A spin-1 Coulomb problem with Weyl spin–orbit coupling

In effective atomic units, H = ½p² + 1.5S·p − 1/r, with spin-1 matrices S. Enclose E, the second level with total angular momentum J = 1, in the 3D continuum.

Bounds are rounded outwards (lower ones down, upper ones up), and each ε up to which W ≥ 0 is proved is rounded down. Gaps and percentages come from the printed numbers.

Without the attraction, H₀ has the lowest band ½p² − √((1.5p_x)² + (1.5p_y)² + (1.5p_z)²). Its minimum is at |p| = 1.5, where the energy is E₀ = −1.5²/2 = −1.125.

Giving 0.125p² to the attraction puts its second level in this sector, n = 2, at −0.125/0.25. Then the band of H₀ − 0.125p² starts at −1.5²/1.5 = −1.5. Together, E ≥ −2.0000.

To prove E ≥ ε, show that H − ε has at most one negative eigenvalue. For a share t of the kinetic energy, write H − ε = [t(p² + λ²)/2 − 1/r] + W. The bracket is diagonal in the Sturmians, which are Coulomb functions with the common exponent λ and ⟨1/r⟩ = 1, here times i^ℓ. Its entries are tλn − 1, with n = radial nodes + ℓ + 1, so only the first few are negative. If W ≥ 0, then W ≥ WP(PWP)⁻¹PW for any projector P (Aronszajn), and with P on a few Sturmians that leaves a finite matrix.

Now P takes all Sturmians with n ≤ N. The upper bound is Rayleigh–Ritz's in the same shells, with its own λ, and both are checked in interval arithmetic.
N | functions | λ | t | lower | upper | gap/binding | seconds, given λ
2 | 3 | 1.9 | 0.2 | −1.77 | −0.1 | 5.7 | 0.008
3 | 6 | 1.8 | 0.18 | −1.67 | −0.82 | 2.9 | 0.008
5 | 12 | 1.8 | 0.13 | −1.512 | −1.30 | 0.73 | 0.008
7 | 18 | 1.8 | 0.11 | −1.450 | −1.388 | 0.21 | 0.008
10 | 27 | 1.8 | 0.102 | −1.4201 | −1.4125 | 0.026 | 0.01
14 | 39 | 1.8 | 0.1 | −1.41608 | −1.41572 | 0.0012 | 0.01
20 | 57 | 1.8 | 0.1 | −1.4158970 | −1.4158945 | 8.6e-6 | 0.01
28 | 81 | 1.8 | 0.1 | −1.4158957742 | −1.4158957717 | 8.6e-9 | 0.01
The binding energy obeys 0.2908957717 ≤ E₀ − E ≤ 0.2908957742, and relative gaps use its lower end. The earlier lower bound falls short of the best upper one by 201% (shared kinetic energy).

At N = 14 and λ = 1.8, a small t leaves more Sturmians with tλn < 1, and a large t makes W ≥ 0 fail sooner:
t | 1/(tλ) | W ≥ 0 is proved up to ε = | lower
0.01 | 55.6 | −1.1526 | none found
0.03 | 18.5 | −1.2084 | none found
0.06 | 9.26 | −1.2941 | −1.4171
0.1 | 5.56 | −1.4120 | −1.41608
0.2 | 2.78 | −1.7303 | −1.731

The best Ritz function's moments (uncertified) are ⟨1/r⟩ ≈ 0.470, ⟨r⟩ ≈ 2.71 and ⟨S·p⟩ ≈ −1.57. The weights of ℓ = 0, 1 and 2 are 0.3538, 0.4942 and 0.1520.

Other levels, bounded the same way:
sector | level | lower | upper | level − E ≥ | ≤
J = 2 | 1 | −1.63427 | −1.63426 | −0.21838 | −0.21836
J = 3 | 1 | −1.48232 | −1.48231 | −0.06643 | −0.06641
J = 1 | 1 | −2.11560 | −2.11559 | −0.69971 | −0.69969

Varying a factor on the coupling:
factor | E₀ | binding at least | at most
0.3 | −0.10125 | 0.17844 | 0.17845
0.7 | −0.55125 | 0.25203 | 0.25204
1 | −1.125 | 0.29089 | 0.29090
1.4 | −2.205 | 0.32881 | 0.32882